Ground-state bootstrap of three coupled Kerr oscillators with one-photon driving

Bosonic modes a, b and c have, with no cut-off on the number of quanta,
  H = a†²a² − a†a + 3(a† + a) + b†²b² − b†b + 3(b† + b) + c†²c² − c†c + 3(c† + c) + (a†b† + ab) + (b†c† + bc) + (a†c† + ac).
Bound its lowest eigenvalue E₀ on both sides.

Bounds, including derived ones, are rounded outwards (lower ones down, upper ones up). Widths and growth factors come from the printed numbers.

Means are taken in a ground state, averaged over (b, c) → (c, b), (a, b) → (b, a) and complex conjugation, so they are real. The equations of motion are
  [a, H] = 2a†a² − a + b† + c† + 3
  [b, H] = 2b†b² + a† − b + c† + 3
  [c, H] = 2c†c² + a† + b† − c + 3
Stationarity, ⟨[O, H]⟩ = 0, gives
  O = a: 2⟨a†a²⟩ − ⟨a⟩ + ⟨b⟩ + ⟨c⟩ + 3 = 0
  O = a²: 4⟨a†a³⟩ + 2⟨b†a⟩ + 2⟨c†a⟩ + 6⟨a⟩ = 0
  O = ab: 2⟨a†a²b⟩ + 2⟨b†ab²⟩ + ⟨a†a⟩ − 2⟨ab⟩ + ⟨c†a⟩ + ⟨b†b⟩ + ⟨c†b⟩ + 3⟨a⟩ + 3⟨b⟩ + 1 = 0
  O = b: 2⟨b†b²⟩ + ⟨a⟩ − ⟨b⟩ + ⟨c⟩ + 3 = 0
  O = c: 2⟨c†c²⟩ + ⟨a⟩ + ⟨b⟩ − ⟨c⟩ + 3 = 0
No operator lowers the ground energy, so ⟨O†[H, O]⟩ ≥ 0:
  O = a: −2⟨a†²a²⟩ + ⟨a†a⟩ − ⟨ab⟩ − ⟨ac⟩ − 3⟨a⟩ ≥ 0
  O = a†: 2⟨a†²a²⟩ + 3⟨a†a⟩ + ⟨ab⟩ + ⟨ac⟩ + 3⟨a⟩ − 1 ≥ 0
  O = a†a: −⟨ab⟩ − ⟨ac⟩ − 3⟨a⟩ ≥ 0
  O = a†b: 2⟨a†²b†a²b⟩ − 2⟨a†b†²ab²⟩ − ⟨a†a²b⟩ + 4⟨a†b†ab⟩ − ⟨a†abc⟩ + ⟨b†ab²⟩ + ⟨b†abc⟩ − 2⟨b†²b²⟩ − 3⟨a†ab⟩ + 3⟨b†ab⟩ − 2⟨ab⟩ − ⟨bc⟩ − 3⟨b⟩ ≥ 0

By themselves, squares O†O with O above degree 2 add nothing, since their leading terms can't cancel. They count in the rows that impose both ⟨O†O⟩ ≥ 0 and ⟨O†[H, O]⟩ ≥ 0. The table has the least and greatest ⟨H⟩ that the constraints allow, for all O up to a degree, from exactly checked semidefinite duals. The width between them is relative to 2.17, the best upper bound's gain over the best coherent state, whose energy is about −13.5.

constraints | free moments | lower | upper | width | seconds
squares only | 28 | −16.08 | none | — | 0.08
both, degree 2 | 44 | −15.98 | −11.43 | 2.1 | 0.3
both, degree 3 | 155 | −15.731 | −15.18 | 0.25 | 9

A trial state with 18 oscillator states a mode gives E₀ ≤ −15.673. With constraints left out at degree 3, each bound's distance from the opposite end of the best interval, [−15.731, −15.673], grows by the factor in brackets:

restriction | lower | upper
O above degree 2 only annihilates | −15.93 (×4.4) | −12.47 (×5.9)
O above degree 2 has at most one creation operator | −15.81 (×2.4) | −14.03 (×3.1)
no O above degree 2 mixes modes | −15.87 (×3.4) | −13.11 (×4.8)
⟨O†[H, O]⟩ ≥ 0 only to degree 2, stationarity kept | −15.763 (×1.6) | −14.56 (×2.1)
⟨O†O⟩ only to degree 2 | −15.89 (×3.7) | −14.24 (×2.7)

With ⟨H⟩ at most the trial state's energy, the constraints bound other means, beside uncertified values.

mean of | certified at degree 3 | an optimum with squares only
a†a | [1.698, 1.778] | 1.78
a†²a² | [1.95, 2.19] | 2.18
a† + a | [−1.59, −1.48] | −1.51
a†² + a² | [−0.67, −0.35] | −0.70
a†b + b†a | [2.94, 3.09] | 3.09
a†b† + ab | [−1.20, −0.73] | −1.22
a†b†ab | [2.91, 3.23] | 3.24

The best coherent state, rounded to a = −0.8 + i, b = −0.7 + i and c = −0.7 + i, gives E₀ ≤ −13.470. The ratio ⟨a†²a²⟩/⟨a†a⟩² is in [0.61, 0.76], so the number distribution is narrower than Poisson's.